Josephson array at offset charge 1/3 on the chain: moment bootstrap

On the infinite chain, each site has a phase θ and an integer charge n = −i∂/∂θ. A site has 2 neighbours. With ν = n − 1/3 and θ_ij = θ_i − θ_j,
H = ½ Σ ν_i² − Σ_⟨ij⟩ cos θ_ij.
Bound the ground-state energy per site, e.

Bounds and proved ranges are rounded outwards (lower ends down, upper ends up). Gaps come from the rounded bounds.

A first lower bound is an uncertainty relation. Let C + iS = Σ_j exp i(θ − θ_j) around a site, so that C² + S² ≤ 4. For A = ν − i(0.4)S, A†A ≥ 0 reads ν² ≥ 0.4C − 0.16S². A site's energy is at least ½ν² − ½C ≥ 0.08C² − 0.3C − 0.32, so e ≥ −0.60125. Using instead ν² ≥ 1/9 and C ≤ 2 gives −17/18.

Trial states give the upper bounds −0.3380 from a mean-field product with ⟨n⟩ = 0.36 and |⟨exp iθ⟩| = 0.76; −0.3767 from a product of clusters of 4 sites; −0.3885, −0.3981, −0.3992 and −0.3993 from matrix-product states of bond dimension 2, 4, 8 and 12.

The bootstrap works with the moments of a large periodic lattice's ground state, which stays a ground state when averaged over the space group, complex conjugation and the global phase. Let 1 be a neighbour of site 0, with a prime for another such neighbour, and average over the choices. Products are Weyl-ordered. Then
e = ½⟨ν²⟩ − ⟨cos(θ₀ − θ₁)⟩.
Minimizing this under constraints that the ground state obeys gives a lower bound. For any operators O, the matrix ⟨O†O′⟩ is positive (positivity), and ⟨[H, O]⟩ = 0 (stationarity). As no O can lower the energy, the matrix G(O, O′) = ½⟨O†[H, O′] + O′†[H, O]⟩ is positive too (stability). For example,
⟨[H, ν₀ exp i(θ₀ − θ₁)]⟩ = −1/2 − ½⟨cos(θ₁ − θ₁′)⟩ − ⟨ν₀ν₁ cos(θ₀ − θ₁)⟩ + ⟨ν₀² cos(θ₀ − θ₁)⟩ + ½⟨cos(2θ₀ − 2θ₁)⟩ + ½⟨cos(2θ₀ − θ₁ − θ₁′)⟩ = 0
G(exp(iθ), exp(iθ)) = 1/2 + ⟨ν⟩
G(exp(−iθ), exp(−iθ)) = 1/2 − ⟨ν⟩
G(exp i(θ₀ − θ₁), exp i(θ₀ − θ₁)) = 1

The first rung is positivity for the operators 1, ν₀, and ν_j and exp ±iθ_0j for the 2 neighbours j of site 0. Later rungs add stationarity and stability, which grow with the moments in use, and these groups of operators (not counting any that the first rung has):
phases (15 operators): exp iθ within seven steps
far (24 operators): ν and exp iθ_ij on bonds with an end within four steps
two-step (6 operators): exp iθ_ik for two-step paths ijk that contain site 0
doubles (18 operators): exp 2iθ_ij on bonds with an end within two steps, and exp ±i(θ_ji + θ_jk) for paths ijk that contain site 0
kicks (76 operators): exp iθ_i times 1, ν_i, ν_j or exp iθ_ij, and adjoints, on the same bonds
currents (24 operators): ν_i exp ±iθ_ij there
integers: ⟨O†N(N − 1)O′⟩ is positive for phase factors O, as N = n₀ or n₀ + n_j is a whole number
Each dual certificate is checked in interval arithmetic. Its residual is controlled by a priori bounds from ⟨ν²⟩ ≤ 2.2, which holds because e is at most the energy of n = 0.

Each row keeps the earlier constraints. Where there was a choice, the first column shows the gap that each candidate would leave, and the best was taken. Gaps to −0.3993 are relative to the best trial state's gain over the state n = 0, which is 1/18 + 0.3993 ≈ 0.4549.
gap if added | added | moments | largest matrix | e ≥ | gap | seconds (other candidates excluded)
– | first rung | 10 | 8 | −0.5407 | 31% | 0.01
phases 31%, far 24%, two-step 26%, doubles 18%, kicks 13%, currents 15%, integers 31%, stationarity 31%, stability 31% | kicks | 113 | 38 | −0.4599 | 13% | 0.05
phases 13%, far 12%, two-step 13%, doubles 13%, currents 13%, integers 13%, stationarity 13%, stability 13% | far | 145 | 38 | −0.4534 | 12% | 0.05
phases 12%, two-step 12%, doubles 12%, currents 12%, integers 12%, stationarity 12%, stability 12% | doubles | 193 | 50 | −0.4524 | 12% | 0.1
phases 12%, two-step 11%, currents 8.9%, integers 12%, stationarity 11%, stability 12% | currents | 288 | 74 | −0.4396 | 8.9% | 0.2
phases 8.9%, two-step 8.6%, integers 8.9%, stationarity 8.6%, stability 8.9% | stationarity | 288 | 74 | −0.4382 | 8.6% | 0.2
phases 8.6%, two-step 8.4%, integers 8.5%, stability 8.6% | two-step | 321 | 80 | −0.4377 | 8.4% | 0.2
phases 8.4%, integers 8.4%, stability 8.4% | integers | 481 | 80 | −0.4376 | 8.4% | 0.3
phases 8.4%, stability 8.4% | phases | 509 | 80 | −0.4376 | 8.4% | 0.4
– | stability | 678 | 80 | −0.4376 | 8.4% | 0.6
The last rung has 38 stationarity equations. Its gap is 11% without currents, 10% without far, 9.2% without doubles, 8.6% without stationarity, 8.5% without two-step and still 8.4% without any one of integers, kicks, phases or stability.

Some optimal moments of the first and last rungs follow. They are uncertified, and quantities at an optimum use their unrounded values. Extremizing a moment on the last rung, with the energy held below the best trial state's, proves a range for it. A dash marks a first-rung moment that isn't in e.
moment | first rung | last rung | proved range
⟨ν⟩ | – | −0.01 | −0.18 to 0.19
⟨ν²⟩ | 0.35 | 0.48 | 0.40 to 0.64
⟨cos(θ₀ − θ₁)⟩ | 0.72 | 0.68 | 0.60 to 0.72
⟨ν₀ν₁⟩ | – | −0.18 | −0.29 to −0.08
⟨cos(2θ₀ − 2θ₁)⟩ | – | 0.21 | 0.13 to 0.26
The mean charge ⟨n⟩ = ⟨ν⟩ + 1/3 is strictly between 0 and 1, which excludes a Mott insulator of integer filling. In all, −0.4376 ≤ e ≤ −0.3993. Fitted to the last rung's moments, the operator A ≈ ν₀ + 0.0051 − 0.72i Σ_j sin θ_0j + 0.086i Σ_j sin 2θ_0j has ⟨A†A⟩ = 0.025 before rounding, against 0.48 for its first term alone, so its square is a nearly tight constraint.

With kicks, far, doubles, currents and stationarity added, at other Josephson couplings:
factor | e ≥ | trial state's e | ⟨ν⟩
1/4 | −0.035 | 0.017 | −0.32 to 0.32
1/2 | −0.137 | −0.103 | −0.26 to 0.26
2 | −1.168 | −1.146 | −0.21 to 0.21
4 | −2.793 | −2.730 | −0.36 to 0.36